Barta's bound for the XY model on a ring of 15

For 15 spins 1/2, H = Σ (−SᵢˣSⱼˣ − SᵢʸSⱼʸ) over 15 bonds: 1–2, 1–15, 2–3, 3–4, 4–5, 5–6, 6–7, 7–8, 8–9, 9–10, 10–11, 11–12, 12–13, 13–14, 14–15. Bound the lowest energy E with total Sᶻ = 1/2, and the step from E to the lowest energy with Sᶻ = 3/2.

Bounds are rounded outwards (lower ones down, upper ones up) unless marked “about”, and the stars' minima are rounded down. Errors and the step's range come from the printed bounds.

Every exchange element is −1/2, though the graph has odd loops, so E ≥ min Hψ/ψ for any ψ > 0 on the 6435 configurations with 7 spins down. If a counts antiparallel bonds, ψ = 1 has Hψ/ψ = −0.5a. As a is at most 14 and averages 15×2×7×8/(15×14) = 8, −7 ≤ E ≤ −4.000.

Take ψ = tᵃ with t = 1.19. Exchanging an antiparallel bond's spins adds −½t^(the change in a) to the diagonal energy. The worst configuration at each a:
a | configurations | down spins of the worst | Hψ/ψ
14 | 15 | {1,3,5,7,9,11,13} | −½(2 + 12t⁻²) ≥ −5.237
12 | 315 | {1,2,5,7,9,11,13} | −½(2t² + 2 + 8t⁻²) ≥ −5.241
10 | 1575 | {1,2,5,6,9,11,13} | −½(4t² + 2 + 4t⁻²) ≥ −5.245
8 | 2625 | {1,2,5,6,9,10,13} | −½(6t² + 2) ≥ −5.249
6 | 1575 | {1,2,3,6,7,10,11} | −½(6t²) ≥ −4.249
4 | 315 | {1…5,8,9} | −½(4t²) ≥ −2.833
2 | 15 | {1…7} | −½(2t²) ≥ −1.417
So E ≥ −5.249. Raising t worsens the row a = 8, and lowering it a = 12. Numerically, those values of a hold 15% and 33% of the true state's weight.

For comparison, a star of d bonds with Sᶻ = m has its lowest level at −Δ/4 − ½√((d+1)²/4 + (Δ² − 1)m²) if |m| ≤ (d − 1)/2, where Δ = 0 is the zz coupling. Its polarized states, at Δd/4, lie higher. H is half the sum of the stars of 2 bonds around every site, with the minima −½√(1.5² − 1×0.5²), so E ≥ ½(−15×0.708) = −5.31.

The eigenvector certifies −4.78339 ≤ E ≤ −4.78338. Barta's and Rayleigh's bounds, each optimized, with parameters counted after symmetry and errors relative to that upper end:
  tᵃ (1 parameter): −5.243 (9.6%) and −4.613 (3.6%)
  + pairs at distance 2 (2 parameters): −5.127 (7.2%) and −4.727 (1.2%)
  + all pairs (6 parameters): −4.78339 (<0.001%) and −4.78338 (<0.001%)
Rayleigh's best t is about 1.367, and at its unrounded value Barta's bound is about −6.6.

With 6 spins down, such functions give [−4.57433, −4.57432]. So by them alone the step lies between −4.57433 + 4.78338 = 0.20905 and −4.57432 + 4.78339 = 0.20907. That sector's eigenvector certifies [−4.57433, −4.57432], and the two eigenvectors put the difference in [0.20905, 0.20907].